Consistent marginals for the spin-1 Heisenberg chain with rhombic anisotropy

Each site n ∈ ℤ has a spin Sₙ of length 1 (ħ = 1), and

H = Σₙ [Sₙ·Sₙ₊₁ − [(Sˣₙ)² − (Sʸₙ)²]].

Bound the ground-state energy per site, e, by requiring a cluster's density matrix to look translation invariant.

Gaps and percentages come from the printed, rounded numbers, unless stated otherwise.

On S₁…S₅, sharing each term equally among its copies gives

K = (1/4) (S₁·S₂ + S₂·S₃ + S₃·S₄ + S₄·S₅) − (1/5) [(Sˣ₁)² − (Sʸ₁)² + (Sˣ₂)² − (Sʸ₂)² + (Sˣ₃)² − (Sʸ₃)² + (Sˣ₄)² − (Sʸ₄)² + (Sˣ₅)² − (Sʸ₅)²],

whose translates add up to H. The sectors of K begin at −1.827103 for even parity of the number of steps down from all spins up and −1.772 for odd. So e ≥ −1.8272 (bounds are verified and rounded outwards). Averaged over translations, the true state has the same reduced density matrix (marginal) on S₁…S₄ and S₂…S₅, and minimizing ⟨K⟩ under that condition raises the bound to −1.7708. To see what matters, each row below requires one more operator to have the same mean on all its copies in the cluster. Each was picked for its gain and simplicity, from up to 13 tried at that step.

operator | copies' means in the previous optimal density matrix | e ≥ | part of the full gain so far | lost if only this row is dropped (from unrounded values)
(Sˣₙ)² − (Sʸₙ)² | 0.63, 0.49, 0.52, 0.49, 0.63 | −1.8019 | 45% | 67%
Sₙ·Sₙ₊₁ | −1.39, −1.14, −1.14, −1.39 | −1.7748 | 93% | 49%
(Sᶻₙ)² | 0.643, 0.701, 0.712, 0.701, 0.643 | −1.7713 | 99% | 6%

The multipliers of these conditions add terms that cancel between translates. Rounded, they give the certificate

K′ = 0.15 S₁·S₂ + 0.35 S₂·S₃ + 0.35 S₃·S₄ + 0.15 S₄·S₅ − 0.25 [(Sˣ₂)² − (Sʸ₂)²] − 0.5 [(Sˣ₃)² − (Sʸ₃)²] − 0.25 [(Sˣ₄)² − (Sʸ₄)²] − 0.05 (Sᶻ₁)² + 0.1 (Sᶻ₃)² − 0.05 (Sᶻ₅)².

The sectors of K′ begin at −1.77323 for even parity and −1.752 for odd. So e ≥ −1.7733. The last row's −1.7713 uses the multipliers before rounding, and the full −1.7708 uses all the conditions, in separate certificates.

Matrix-product states of bond dimension χ give e ≤ −1.730 (χ = 2), −1.744 (χ = 4) and −1.745 (χ = 8 to 32). The best product state found has −1.562, so the correlation energy is about 0.183. The table's three lower bounds impose no condition, equal means for the terms of H, and equal marginals. The gap from the third to −1.745 is given relative to the correlation energy.

cluster | states | no condition | terms of H | marginals | gap | time
S₁S₂ | 9 | −2.215 | −2.215 | −2.215 | 257% | 0.02 s
S₁S₂S₃ | 27 | −1.922 | −1.855 | −1.854 | 60% | 0.03 s
S₁…S₄ | 81 | −1.862 | −1.8013 | −1.799 | 30% | 0.07 s
S₁…S₅ | 243 | −1.8272 | −1.7748 | −1.7708 | 14% | 2 s

Hence −1.7708 ≤ e ≤ −1.745. The lower bound comes from the marginals on S₁…S₅, by a separate certificate that is not printed. On S₁…S₅, operators outside H close 13% of the gap left at −1.7748.

uncertified mean | optimum on 5 spins | trial state
Sₙ·Sₙ₊₁ | −1.232 | −1.202
(Sˣₙ)² − (Sʸₙ)² | 0.539 | 0.543
(Sᶻₙ)² | 0.709 | 0.674

The optimum has entropy under 0.01 bits on S₁…S₅ but 1.25 on S₁…S₄, a drop that no translation-invariant state can have.

With coefficient g on O = (Sˣₙ)² − (Sʸₙ)², equal marginals within S₁…S₄ and freshly optimized trial states with χ ≤ 16 give:

g | e ≥ | e ≤ | product state | gap | ⟨O⟩ at the optimum | in the trial state
−0.25 | −1.522 | −1.428 | −1.129 | 31% | 0.172 | 0.239
−0.5 | −1.584 | −1.509 | −1.266 | 31% | 0.319 | 0.387
−1 | −1.799 | −1.745 | −1.562 | 30% | 0.525 | 0.543
−1.5 | −2.098 | −2.046 | −1.891 | 34% | 0.664 | 0.661
−2 | −2.458 | −2.411 | −2.250 | 29% | 0.768 | 0.794